Temple and Lehmann bounds for a Cornell potential with a Gaussian contact term for strangeonium in the s wave

In the continuum in three dimensions, H = −2∇² + V(r), in GeV and GeV⁻¹, for two quarks of mass 0.5, with V(r) = −0.5/r + 0.18r − 0.6e^(−r²). Bound the lowest level E with ℓ = 0, using N-term polynomials in r times r e^(−0.5r) or in r² times r e^(−0.07r²) as reduced radial functions. Errors are relative to the kinetic energy.

Bounds are rounded outwards (lower ones down, upper ones up), and Temple's parameter ρ is rounded down. Errors and the gap come from the printed numbers.

Temple's bound, E ≥ ⟨H⟩ − σ²/(ρ − ⟨H⟩) with σ² = ⟨H²⟩ − ⟨H⟩², follows from (H − E)(H − ρ) ≥ 0. It needs a ρ above ⟨H⟩ and no higher than the rest of this sector's spectrum. Interval arithmetic shows V ≥ 1.8448 − 0.0108375/sinh²(0.17r) − 2.1011745 sech²(0.17r). That Pöschl–Teller potential, a constant plus 2[α²s(s − 1)/sinh²(αr) − α²b(b + 1) sech²(αr)] with α = 0.17, s = 0.75 and b = 5.55, adds 2[−α²(b − s − 2n)²] to that constant for n nodes. It therefore has its second level at 1.8448 + 2[−(0.17·2.8)²] ≈ 1.3916, so take ρ = 1.39. For reference, node counting gives 0.7082629 < E < 0.7082630, with a kinetic energy near 0.424. The tables give the N-term Ritz upper bound, that state's variance and Temple bound, and Lehmann's lower bound. Brackets give errors from the middle of the node count's interval.

For u = r e^(−0.5r), Hu/u = 1.5/r − 0.5 + 0.18r − 0.6e^(−r²). ⟨1/r⟩ = 1/2 = 0.5, ⟨r⟩ = 3 and ⟨e^(−r²)⟩ ≈ 0.0796155, so ⟨H⟩ ≈ 0.742231. The square is 2.25/r² − 1.5/r + 0.79 − 0.18r + 0.0324r² − 1.8e^(−r²)/r + 0.6e^(−r²) − 0.216r e^(−r²) + 0.36e^(−2r²), so ⟨H²⟩ ≈ 1.1250 − 0.7500 + 0.7900 − 0.5400 + 0.3888 − 0.2045 + 0.0478 − 0.0159 + 0.0134 ≈ 0.8546 and σ² ≈ 0.3037. Temple subtracts 0.3037/0.6478 ≈ 0.4688.
With u normalized and ru added, the matrices of 1, H and H² are S ≈ [[1, 3], [3, 12]], H ≈ [[0.742231, 2.11573], [2.11573, 11.2505]] and G ≈ [[0.854569, 0.708502], [0.708502, 14.5206]]. From the unrounded entries, Ritz's equation is λ² − 2.48762λ + 1.29138 ≈ 0. Lehmann's bound, the best Temple bound in the span, is the root below ρ of det(G − ρH − λ(H − ρS)), here λ² − 10.6495λ + 6.80776 ≈ 0.
N | Ritz | its σ² | its Temple bound | Lehmann
1 | 0.743 (8.2%) | 0.304 | 0.273 (103%) | 0.273 (103%)
2 | 0.739 (7.2%) | 0.195 | 0.439 (64%) | 0.683 (6.0%)
3 | 0.7114 (0.74%) | 0.00973 | 0.697 (2.7%) | 0.7054 (0.68%)
4 | 0.70876 (0.12%) | 0.00398 | 0.7029 (1.3%) | 0.7068 (0.35%)
6 | 0.708348 (0.020%) | 0.00156 | 0.7060 (0.53%) | 0.70737 (0.21%)
8 | 0.708313 (0.012%) | 0.00178 | 0.7057 (0.60%) | 0.70775 (0.12%)
At N = 8 (1.6 s), the Ritz state's innermost 1% of probability carries 78% of σ², and its outermost 1% carries 2%. The node count's ρ = 1.486 would take Lehmann's bound to 0.708187 (0.018%).

For u = r e^(−0.07r²), Hu/u = −0.5/r + 0.84 + 0.18r − 0.0392r² − 0.6e^(−r²). ⟨1/r⟩ = √14/(5√π) ≈ 0.422201, ⟨r⟩ = 10√14/(7√π) ≈ 3.01572, ⟨r²⟩ = 75/7 ≈ 10.7143 and ⟨e^(−r²)⟩ = 7√399/3249 ≈ 0.0430363, so ⟨H⟩ ≈ 0.725907. The square is 0.25/r² − 0.84/r + 0.5256 + 0.3416r − 0.033456r² − 0.014112r³ + 0.00153664r⁴ + 0.6e^(−r²)/r − 1.008e^(−r²) − 0.216r e^(−r²) + 0.04704r²e^(−r²) + 0.36e^(−2r²), so ⟨H²⟩ ≈ 0.070000 − 0.354649 + 0.525600 + 1.030170 − 0.358457 − 0.607969 + 0.294000 + 0.031110 − 0.043381 − 0.009824 + 0.002664 + 0.006024 ≈ 0.58529 and σ² ≈ 0.05835. Temple subtracts 0.05835/0.6641 ≈ 0.08786.
Adding r²u gives S ≈ [[1, 10.7143], [10.7143, 191.327]], H ≈ [[0.725907, 7.71287], [7.71287, 203.486]] and G ≈ [[0.585287, 5.87657], [5.87657, 261.007]]. From the unrounded entries, Ritz's equation is λ² − 2.31404λ + 1.15278 ≈ 0. Lehmann's is λ² − 2.83864λ + 1.41096 ≈ 0.
N | Ritz | its σ² | its Temple bound | Lehmann
1 | 0.726 (4.2%) | 0.0583 | 0.638 (17%) | 0.638 (17%)
2 | 0.726 (4.2%) | 0.0578 | 0.638 (17%) | 0.642 (16%)
3 | 0.7143 (1.4%) | 0.0408 | 0.653 (13%) | 0.669 (9.3%)
4 | 0.7131 (1.1%) | 0.0380 | 0.656 (12%) | 0.669 (9.3%)
6 | 0.7107 (0.57%) | 0.0294 | 0.667 (9.7%) | 0.677 (7.4%)
8 | 0.7097 (0.34%) | 0.0239 | 0.674 (8.1%) | 0.682 (6.2%)
At N = 8 (0.1 s), the Ritz state's innermost 1% of probability carries 68% of σ², and its outermost 1% carries 3%.

With ρ = 1.39, the tables give at best 0.70775 ≤ E ≤ 0.708313, a gap of 0.13%.